Density-matrix bounds for 1,1-diborylethylene (C₂H₆B₂) as the B2–C2 bond stretches, (6e, 7o)

The model geometry is Cs, with these bond lengths in Å: C1–C2 1.34; B1–C2 1.56; B2–C2 1.54; C1–H1 1.08; C1–H2 1.08; B1–H3 1.17; B1–H4 1.17; B2–H5, B2–H6 1.17. Angles: B1–C2–C1 119°, B2–C2–C1 127°, H1–C1–C2 122°, H2–C1–C2 122°, H3–B1–C2 121°, H4–B1–C2 119°, H5–B2–C2 120°. Dihedrals: H5–B2–C2–C1 92°, B1–C2–C1–H1 180°, B2–C2–C1–H1 0°, H2–C1–C2–B1 0°, H3–B1–C2–C1 180°, H4–B1–C2–C1 0°. From there B2–C2 is set to r = 1.3, 1.54, 1.8, 2.2, 2.6, 3.1 and 3.9 Å, the pieces moving rigidly. At each point H is the Coulomb Hamiltonian of 6 electrons in the 7 natural orbitals of a ¹A′ CASSCF/6-31G solution, with 11 inner orbitals (10 a′, 1 a″) kept full. This finite model is defined by its integrals in double precision, and its lower bounds say nothing about the continuum.

Orbitals at 1.54 Å (Cs labels; main atomic weights; outer means beyond the valence shells):
1 (a′): σ(B2–C2); C2 2p 31%, B2 2p 28%, C2 2s 22%
2 (a′): σ(C1–C2); C2 2p 49%, C1 2p 30%
3 (a″): π(C1–C2); C1 2p 47%, C2 2p 46%
4 (a″): π*(C1–C2); C1 2p 52%, C2 2p 44%
5 (a′): σ*(C1–C2); C2 2s 27%, C1 2p 25%, C2 2p 22%
6 (a′): σ*(B2–C2); C2 2p 33%, B2 2p 29%, B2 2s 22%
7 (a′): partly outer C2 p

E(r) is H's lowest singlet eigenvalue, in millihartree (mEh) from −128.484 hartree. The correlation energy will mean its depth below the restricted Hartree–Fock solution of H that is reached from Φ, the closed-shell determinant of these orbitals with most weight in that state. How do the lower bounds hold up along this path, and do MP2 or coupled cluster fall below them?

Energy bounds are rounded outwards (lower ones down, upper ones up), and MP2, CCSD and CCSD(T) energies towards E. The bounds' gaps, and the percentages that follow, come from the printed numbers.

⟨H⟩ is linear in the one- and two-electron density matrices (the moments), so its minimum under conditions that every state obeys is a lower bound, here certified in interval arithmetic. The minimizing moments are called the optimum. With annihilators a, occupations n = a†a and their total N, ⟨B†B⟩ ≥ 0 for any linear combination B of monomials aa (D), a†a† (Q) or a†a (G). For aaa (T1) or a†aa (T2), the three-electron terms cancel in ⟨B†B + BB†⟩ ≥ 0. The moments are spin-invariant, and obey the sum rules ⟨X(N − 6)⟩ = ⟨XS_z⟩ = 0 for X = 1 or a†a.

Full CI gives the trial state Ψ (¹A′), which is numerically exact, so the gaps below are the lower bounds' own slack.
r | natural occupations | weight of Φ | correlation energy | E ≤
1.3 Å | 1.99 1.98 1.93 0.07 0.02 0.01 0.00 | 0.95 | 71.1 | −20.329
1.54 Å | 1.98 1.98 1.93 0.07 0.02 0.01 0.00 | 0.95 | 75.8 | −76.121
1.8 Å | 1.98 1.97 1.92 0.08 0.03 0.02 0.00 | 0.94 | 81.9 | −63.397
2.2 Å | 1.98 1.92 1.92 0.08 0.07 0.02 0.00 | 0.92 | 94.1 | −12.228
2.6 Å | 1.98 1.92 1.82 0.18 0.08 0.02 0.00 | 0.86 | 112 | 32.320
3.1 Å | 1.98 1.91 1.58 0.41 0.09 0.02 0.00 | 0.75 | 145 | 64.313
3.9 Å | 1.98 1.91 1.23 0.77 0.09 0.02 0.00 | 0.58 | 205 | 79.334

Lower bounds, with each gap as a share of the correlation energy:
r | DQ | DQG | DQG+T1 | DQG+T1+T2
1.3 Å | −228 (292%) | −26.09 (8.1%) | −22.54 (3.1%) | −20.484 (0.22%)
1.54 Å | −303 (299%) | −83.03 (9.1%) | −78.59 (3.3%) | −76.307 (0.25%)
1.8 Å | −313 (305%) | −71.09 (9.4%) | −66.06 (3.3%) | −63.624 (0.28%)
2.2 Å | −286 (291%) | −20.27 (8.5%) | −15.11 (3.1%) | −12.513 (0.30%)
2.6 Å | −252 (254%) | 24.75 (6.8%) | 29.54 (2.5%) | 32.012 (0.28%)
3.1 Å | −234 (206%) | 56.96 (5.1%) | 61.73 (1.8%) | 63.998 (0.22%)
3.9 Å | −239 (155%) | 72.33 (3.4%) | 76.99 (1.1%) | 79.039 (0.14%)
mean seconds | 0.1 | 0.3 | 0.5 | 3.0

Next is the DQG optimum, uncertified. An eigenvalue is the least value of a condition's mean square over B with coefficients of norm 1 (– if above −10⁻⁵).
r | DQG gap | largest difference from Ψ's occupations | T1 eigenvalue | T2 eigenvalue | gap closed by T1
1.3 Å | 5.761 | 0.0070 | −0.0032 | −0.0047 | 62%
1.54 Å | 6.909 | 0.0082 | −0.0039 | −0.0054 | 64%
1.8 Å | 7.693 | 0.0095 | −0.0048 | −0.0080 | 65%
2.2 Å | 8.042 | 0.011 | −0.0075 | −0.012 | 64%
2.6 Å | 7.57 | 0.015 | −0.0096 | −0.016 | 63%
3.1 Å | 7.353 | 0.018 | −0.012 | −0.019 | 65%
3.9 Å | 7.004 | 0.018 | −0.014 | −0.023 | 67%

At 1.54 Å, Ψ has the leading weights |2220000⟩ 0.946, |2202000⟩ 0.030, |2111100⟩ 0.0072 (digits are occupations of that point's natural orbitals, in order). The DQG optimum violates T2, for example on orbitals 2 [σ(C1–C2)], 4 [π*(C1–C2)], 5 [σ*(C1–C2)] and 6 [σ*(B2–C2)]. Take B₁ = a†₅↓a₆↑a₂↑, B₂ = a†₄↓a₄↑a₂↑ and B₃ = a†₅↓a₅↑a₂↑ (braces are anticommutators).
rounded mean of | Ψ | DQG
{B₁†, B₁} = n₂↑(1−n₅↓)n₆↑ + (1−n₂↑)n₅↓(1−n₆↑) = n₅↓ − n₂↑n₅↓ + n₂↑n₆↑ − n₅↓n₆↑ | 0.0067 | 0.0074
{B₂†, B₂} = n₂↑n₄↑(1−n₄↓) + (1−n₂↑)(1−n₄↑)n₄↓ | 0.0070 | 0.0068
{B₃†, B₃} = n₂↑n₅↑(1−n₅↓) + (1−n₂↑)(1−n₅↑)n₅↓ | 0.0024 | 0.0017
{B₁†, B₂} = [n₂↑ + (1−n₂↑)]a†₄↓a†₆↑a₅↓a₄↑ = a†₄↓a†₆↑a₅↓a₄↑ | −0.0002 | −0.0003
{B₁†, B₃} = [n₂↑(1−n₅↓) − (1−n₂↑)n₅↓]a†₆↑a₅↑ = (n₂↑ − n₅↓)a†₆↑a₅↑ | −0.0028 | −0.0028
{B₂†, B₃} = [n₂↑ + (1−n₂↑)]a†₄↑a†₅↓a₅↑a₄↓ = a†₄↑a†₅↓a₅↑a₄↓ | −0.0023 | −0.0033
For B = B₁ + B₂ + 2B₃, the last column gives ⟨B†B + BB†⟩ = 0.0074 + 0.0068 + 4×0.0017 − 2×0.0003 − 4×0.0028 − 4×0.0033 = −0.0040, against 0.0025 in Ψ. Alone, this 3×3 block gives E ≥ −82.91, closing 1.7% of the gap.

That optimum also violates T1, for example on orbitals 3 [π(C1–C2)], 4 [π*(C1–C2)] and 7 [partly outer C2 p]. Take B₁ = a₇↓a₇↑a₄↑ and B₂ = a₄↑a₃↓a₃↑.
rounded mean of | Ψ | DQG
{B₁†, B₁} = n₄↑n₇↑n₇↓ + (1−n₄↑)(1−n₇↑)(1−n₇↓) = 1 − n₄↑ − n₇↑ − n₇↓ + n₄↑n₇↑ + n₄↑n₇↓ + n₇↑n₇↓ | 0.9607 | 0.9586
{B₂†, B₂} = n₃↑n₃↓n₄↑ + (1−n₃↑)(1−n₃↓)(1−n₄↑) | 0.0006 | 0.0000
{B₁†, B₂} = [n₄↑ + (1−n₄↑)]a†₇↑a†₇↓a₃↓a₃↑ = a†₇↑a†₇↓a₃↓a₃↑ | −0.0102 | −0.0302
In the last column B₂ has a mean square of about zero, which by Cauchy–Schwarz leaves no room for such a cross term. For B = B₁ + 20B₂, ⟨B†B + BB†⟩ = 0.9586 + 400×0.0000 − 40×0.0302 = −0.2494, against 0.7927 in Ψ. Alone, this 2×2 block gives E ≥ −83.00, closing 0.4% of the gap.

At 2.2 Å, where the DQG gap is largest in mEh, Ψ has the leading weights |2220000⟩ 0.915, |2020200⟩ 0.032, |2202000⟩ 0.030. The DQG optimum violates T2, for example on orbitals 2 [σ(B2–C2)], 3 [π(C1–C2)], 4 [π*(C1–C2)] and 5 [σ*(B2–C2)]. Take B₁ = a†₄↓a₅↓a₅↑ and B₂ = a†₃↑a₅↑a₂↑.
rounded mean of | Ψ | DQG
{B₁†, B₁} = (1−n₄↓)n₅↑n₅↓ + n₄↓(1−n₅↑)(1−n₅↓) = n₄↓ − n₄↓n₅↑ − n₄↓n₅↓ + n₅↑n₅↓ | 0.067 | 0.067
{B₂†, B₂} = n₂↑(1−n₃↑)n₅↑ + (1−n₂↑)n₃↑(1−n₅↑) | 0.003 | 0.000
{B₁†, B₂} = −[n₅↑ + (1−n₅↑)]a†₃↑a†₅↓a₄↓a₂↑ = −a†₃↑a†₅↓a₄↓a₂↑ | −0.012 | −0.017
In the last column B₂ has a mean square of about zero, which by Cauchy–Schwarz leaves no room for such a cross term. For B = B₁ + 3B₂, ⟨B†B + BB†⟩ = 0.067 + 9×0.000 − 6×0.017 = −0.035, against 0.022 in Ψ. Alone, this 2×2 block gives E ≥ −19.75, closing 6.5% of the gap.

That optimum also violates T1, for example on orbitals 2 [σ(B2–C2)], 3 [π(C1–C2)], 4 [π*(C1–C2)] and 5 [σ*(B2–C2)]. Take B₁ = a₅↑a₃↓a₃↑ and B₂ = a₄↑a₃↑a₂↓.
rounded mean of | Ψ | DQG
{B₁†, B₁} = n₃↑n₃↓n₅↑ + (1−n₃↑)(1−n₃↓)(1−n₅↑) = 1 − n₃↑ − n₃↓ − n₅↑ + n₃↑n₃↓ + n₃↑n₅↑ + n₃↓n₅↑ | 0.0637 | 0.0648
{B₂†, B₂} = n₂↓n₃↑n₄↑ + (1−n₂↓)(1−n₃↑)(1−n₄↑) | 0.0028 | 0.0012
{B₁†, B₂} = −[n₃↑ + (1−n₃↑)]a†₃↓a†₅↑a₄↑a₂↓ = −a†₃↓a†₅↑a₄↑a₂↓ | −0.0117 | −0.0173
In the last column the cross term's size exceeds the Cauchy–Schwarz limit √(0.0648×0.0012) = 0.0088. For B = B₁ + 3B₂, ⟨B†B + BB†⟩ = 0.0648 + 9×0.0012 − 6×0.0173 = −0.0282, against 0.0187 in Ψ. Alone, this 2×2 block gives E ≥ −20.10, closing 2.1% of the gap.

At 3.9 Å, Ψ has the leading weights |2220000⟩ 0.578, |2202000⟩ 0.361, |2020200⟩ 0.020. The DQG optimum violates T2, for example on orbitals 2 [π(C1–C2)], 3 [σ(B2–C2)], 4 [σ*(B2–C2)] and 5 [π*(C1–C2)]. Take B₁ = a†₂↓a₅↑a₃↑ and B₂ = a†₃↓a₄↑a₃↑.
rounded mean of | Ψ | DQG
{B₁†, B₁} = (1−n₂↓)n₃↑n₅↑ + n₂↓(1−n₃↑)(1−n₅↑) = n₂↓ − n₂↓n₃↑ − n₂↓n₅↑ + n₃↑n₅↑ | 0.384 | 0.384
{B₂†, B₂} = n₃↑(1−n₃↓)n₄↑ + (1−n₃↑)n₃↓(1−n₄↑) | 0.009 | 0.003
{B₁†, B₂} = −[n₃↑ + (1−n₃↑)]a†₃↓a†₅↑a₄↑a₂↓ = −a†₃↓a†₅↑a₄↑a₂↓ | 0.047 | 0.062
In the last column the cross term's size exceeds the Cauchy–Schwarz limit √(0.384×0.003) = 0.034. For B = B₁ − 5B₂, ⟨B†B + BB†⟩ = 0.384 + 25×0.003 − 10×0.062 = −0.161, against 0.139 in Ψ. Alone, this 2×2 block, the better of two tried, gives E ≥ 72.58, closing 3.6% of the gap.

MP2, CCSD (iterated from the CISD amplitudes) and CCSD(T) are floating-point values for the same H, on the restricted Hartree–Fock solution that Φ relaxes to. A value below a lower bound is marked with the first rung that shows it. Unmarked values lie above E.
r | HOMO–LUMO gap (hartree) | MP2 | CCSD | CCSD(T)
1.3 Å | 0.62 | −5.8 | −19.90 | −20.09
1.54 Å | 0.62 | −60.1 | −75.66 | −75.87
1.8 Å | 0.62 | −45.2 | −62.88 | −63.12
2.2 Å | 0.62 | 11.5 | −11.53 | −11.92
2.6 Å | 0.47 | 65.9 | 33.54 | 32.53
3.1 Å | 0.33 | 116.3 | 66.4 | 63.75 < DQG+T1+T2
3.9 Å | 0.21 | 153.2 | 82.1 | 76.0 < DQG+T1
CCSD(T) is below this H's exact energy at 3.1 Å and 3.9 Å, at 3.9 Å by at least 79.039 − 76.0 = 3.039 mEh (1.5% of the correlation energy).

One point's lower bound and another's upper bound enclose E(3.9 Å) − E(1.54 Å), which the trial energies put at 155.455.
conditions | at least | at most | width over that
DQG | 72.33 − (−76.121) = 148.451 | 79.334 − (−83.03) = 162.364 | 8.9%
DQG+T1 | 76.99 − (−76.121) = 153.111 | 79.334 − (−78.59) = 157.924 | 3.1%
DQG+T1+T2 | 79.039 − (−76.121) = 155.16 | 79.334 − (−76.307) = 155.641 | 0.31%
DQG proves that 1.54 Å is the lowest of these points in this orbital space, whereas DQ cannot rule out 1.3 Å, 1.8 Å, 2.2 Å, 2.6 Å, 3.1 Å or 3.9 Å.